Temple–Kato bounds from the top down for a hindered plane rotor

(a) A plane rotor has H = −d²/dθ² + V with V = −(1/5) cos θ + (1/5) cos 2θ − (1/2) cos 3θ, on 2π-periodic functions and in units of its rotational constant. E₀ < E₁ < … are its levels among states odd in θ. Starting from a crude lower bound on E₂, enclose E₁ and then E₀.
(b) As in (a), with V = −(1/5) cos θ + (1/5) cos 2θ − cos 3θ.
(c) As in (a), with V = −(1/5) cos θ + (1/5) cos 2θ − 2 cos 3θ.

Bounds are rounded outwards (lower ones down, upper ones up). Gaps and percentages come from the rounded numbers as printed.

(a) Writing ψ = f(θ) sin θ turns H into −∇² + V on f, where ∇²f = f″ + 2f′ cot θ, with weight sin²θ, and V gains the constant 1. With c = cos θ ∈ [−1, 1] and the constant 1 included, V = −2c³ + 2c²/5 + 13c/10 + 4/5.

Without V, level n is n(n + 2). Since
  V − 2/5 = −2c³ + 2c²/5 + 13c/10 + 2/5 = 2(c + 2/5)²(1 − c) + (c/50 + 2/25) ≥ 0
min–max gives E₂ ≥ 8 + 2/5 = 42/5.

Write η for a state's mean energy and σ² for its variance. For χ = c, (H − 4)χ = −2c⁴ + 2c³/5 + 13c²/10 − c/5. Averaging over the normalized measure, ⟨cⁿ⁺²⟩/⟨cⁿ⟩ = (n + 1)/(n + 4) and odd moments vanish, so ⟨c²⟩ = 1/4, ⟨c⁴⟩ = 1/8, ⟨c⁶⟩ = 5/64 and ⟨c⁸⟩ = 7/128. Then
  ‖χ‖² = ⟨c²⟩ = 1/4
  (χ, (H − 4)χ) = ⟨−2c⁵ + 2c⁴/5 + 13c³/10 − c²/5⟩ = 1/20 − 1/20 = 0
  ‖(H − 4)χ‖² = ⟨4c⁸ − 8c⁷/5 − 126c⁶/25 + 46c⁵/25 + 153c⁴/100 − 13c³/25 + c²/25⟩ = 7/32 − 63/160 + 153/800 + 1/100 = 21/800
so η₁ = 4 and σ₁² = (21/800)/(1/4) = 21/200. As (H − E₁)(H − 42/5) ≥ 0, E₁ ≥ 4 − (21/200)/(42/5 − 4) = 3499/880 > 3.976.

Now E₁ ≥ 31/8 serves in Temple's inequality for the lowest level. For f = 1, (H − 4/5)f = −2c³ + 2c²/5 + 13c/10. With the same moments,
  (f, (H − 4/5)f) = ⟨−2c³ + 2c²/5 + 13c/10⟩ = 1/10
  ‖(H − 4/5)f‖² = ⟨4c⁶ − 8c⁵/5 − 126c⁴/25 + 26c³/25 + 169c²/100⟩ = 5/16 − 63/100 + 169/400 = 21/200
so η = 4/5 + 1/10 = 9/10 and σ² = 21/200 − (1/10)² = 19/200. Thus E₀ ≥ 9/10 − (19/200)/(31/8 − 9/10) = 1033/1190 > 0.868.

Since E₀ ≤ 9/10, also (H − 9/10)(H − E₁) ≥ 0, and χ gives Kato's E₁ ≤ 4 + (21/200)/(4 − 9/10) = 2501/620 < 4.034.

So 0.868 ≤ E₀ ≤ 0.900, a gap of 2.3% of the height above the bottom of the well (1.42). Numerically (uncertified) E₀ ≈ 0.8872. On the same scale the lower bound misses it by 1.4%, and the upper by 0.90%. The interval 3.976 ≤ E₁ ≤ 4.034, around the numerical 4.0019, is 1.9% of the numerical spacing. Note that η₁ ≈ 4.0000 lies below E₁, so it is no upper bound.

(b) With c = cos θ ∈ [−1, 1] and the constant 1 included, V = −4c³ + 2c²/5 + 14c/5 + 4/5.

Without V, level n is n(n + 2). Since
  V + 1/8 = −4c³ + 2c²/5 + 14c/5 + 37/40 = 4(c + 9/20)²(1 − c) + (c/100 + 23/200) ≥ 0
min–max gives E₂ ≥ 8 − 1/8 = 63/8.

For χ = c, (H − 4)χ = −4c⁴ + 2c³/5 + 14c²/5 − c/5. Averaging over the normalized measure, ⟨cⁿ⁺²⟩/⟨cⁿ⟩ = (n + 1)/(n + 4) and odd moments vanish, so ⟨c²⟩ = 1/4, ⟨c⁴⟩ = 1/8, ⟨c⁶⟩ = 5/64 and ⟨c⁸⟩ = 7/128. Then
  ‖χ‖² = ⟨c²⟩ = 1/4
  (χ, (H − 4)χ) = ⟨−4c⁵ + 2c⁴/5 + 14c³/5 − c²/5⟩ = 1/20 − 1/20 = 0
  ‖(H − 4)χ‖² = ⟨16c⁸ − 16c⁷/5 − 556c⁶/25 + 96c⁵/25 + 192c⁴/25 − 28c³/25 + c²/25⟩ = 7/8 − 139/80 + 24/25 + 1/100 = 43/400
so η₁ = 4 and σ₁² = (43/400)/(1/4) = 43/100. As (H − E₁)(H − 63/8) ≥ 0, E₁ ≥ 4 − (43/100)/(63/8 − 4) = 3014/775 > 3.889.

Now E₁ ≥ 19/5 serves in Temple's inequality for the lowest level. For f = 1, (H − 4/5)f = −4c³ + 2c²/5 + 14c/5. With the same moments,
  (f, (H − 4/5)f) = ⟨−4c³ + 2c²/5 + 14c/5⟩ = 1/10
  ‖(H − 4/5)f‖² = ⟨16c⁶ − 16c⁵/5 − 556c⁴/25 + 56c³/25 + 196c²/25⟩ = 5/4 − 139/50 + 49/25 = 43/100
so η = 4/5 + 1/10 = 9/10 and σ² = 43/100 − (1/10)² = 21/50. Thus E₀ ≥ 9/10 − (21/50)/(19/5 − 9/10) = 219/290 > 0.755.

Since E₀ ≤ 9/10, also (H − 9/10)(H − E₁) ≥ 0, and χ gives Kato's E₁ ≤ 4 + (43/100)/(4 − 9/10) = 1283/310 < 4.139.

So 0.755 ≤ E₀ ≤ 0.900, a gap of 7.8% of the height above the bottom of the well (1.85). Numerically (uncertified) E₀ ≈ 0.8306. On the same scale the lower bound misses it by 4.1%, and the upper by 3.8%. The interval 3.889 ≤ E₁ ≤ 4.139, around the numerical 4.0375, is 7.8% of the numerical spacing. Note that η₁ ≈ 4.0000 lies below E₁, so it is no upper bound.

(c) With c = cos θ ∈ [−1, 1] and the constant 1 included, V = −8c³ + 2c²/5 + 29c/5 + 4/5.

Without V, level n is n(n + 2). Since
  V + 5/4 = −8c³ + 2c²/5 + 29c/5 + 41/20 = (c + 1/2)²(201/25 − 8c) + (9/25)(c − 1/3)² ≥ 0
min–max gives E₂ ≥ 8 − 5/4 = 27/4.

For χ = 1/4 + c, (H − 4)χ = −8c⁴ − 8c³/5 + 59c²/10 + 5c/4 − 4/5. Averaging over the normalized measure, ⟨cⁿ⁺²⟩/⟨cⁿ⟩ = (n + 1)/(n + 4) and odd moments vanish, so ⟨c²⟩ = 1/4, ⟨c⁴⟩ = 1/8, ⟨c⁶⟩ = 5/64 and ⟨c⁸⟩ = 7/128. Then
  ‖χ‖² = ⟨c² + c/2 + 1/16⟩ = 1/4 + 1/16 = 5/16
  (χ, (H − 4)χ) = ⟨−8c⁵ − 18c⁴/5 + 11c³/2 + 109c²/40 − 39c/80 − 1/5⟩ = −9/20 + 109/160 − 1/5 = 1/32
  ‖(H − 4)χ‖² = ⟨64c⁸ + 128c⁷/5 − 2296c⁶/25 − 972c⁵/25 + 4361c⁴/100 + 1731c³/100 − 3151c²/400 − 2c + 16/25⟩ = 7/2 − 287/40 + 4361/800 − 3151/1600 + 16/25 = 143/320
so η₁ = 4 + (1/32)/(5/16) = 41/10 and σ₁² = (143/320)/(5/16) − (1/10)² = 71/50. As (H − E₁)(H − 27/4) ≥ 0, E₁ ≥ 41/10 − (71/50)/(27/4 − 41/10) = 1889/530 > 3.56.

Now E₁ ≥ 7/2 serves in Temple's inequality for the lowest level. For f = 1 − c, (H − 1)f = 8c⁴ − 42c³/5 − 27c²/5 + 3c − 1/5. With the same moments,
  ‖f‖² = ⟨c² − 2c + 1⟩ = 1/4 + 1 = 5/4
  (f, (H − 1)f) = ⟨−8c⁵ + 82c⁴/5 − 3c³ − 42c²/5 + 16c/5 − 1/5⟩ = 41/20 − 21/10 − 1/5 = −1/4
  ‖(H − 1)f‖² = ⟨64c⁸ − 672c⁷/5 − 396c⁶/25 + 3468c⁵/25 − 611c⁴/25 − 726c³/25 + 279c²/25 − 6c/5 + 1/25⟩ = 7/2 − 99/80 − 611/200 + 279/100 + 1/25 = 163/80
so η = 1 + (−1/4)/(5/4) = 4/5 and σ² = (163/80)/(5/4) − (1/5)² = 159/100. Thus E₀ ≥ 4/5 − (159/100)/(7/2 − 4/5) = 19/90 > 0.21.

Since E₀ ≤ 4/5, also (H − 4/5)(H − E₁) ≥ 0, and χ gives Kato's E₁ ≤ 41/10 + (71/50)/(41/10 − 4/5) = 299/66 < 4.54.

So 0.21 ≤ E₀ ≤ 0.80, a gap of 23% of the height above the bottom of the well (2.60). Numerically (uncertified) E₀ ≈ 0.590. On the same scale the lower bound misses it by 15%, and the upper by 8.1%. The interval 3.56 ≤ E₁ ≤ 4.54, around the numerical 4.194, is 27% of the numerical spacing. Note that η₁ ≈ 4.100 lies below E₁, so it is no upper bound.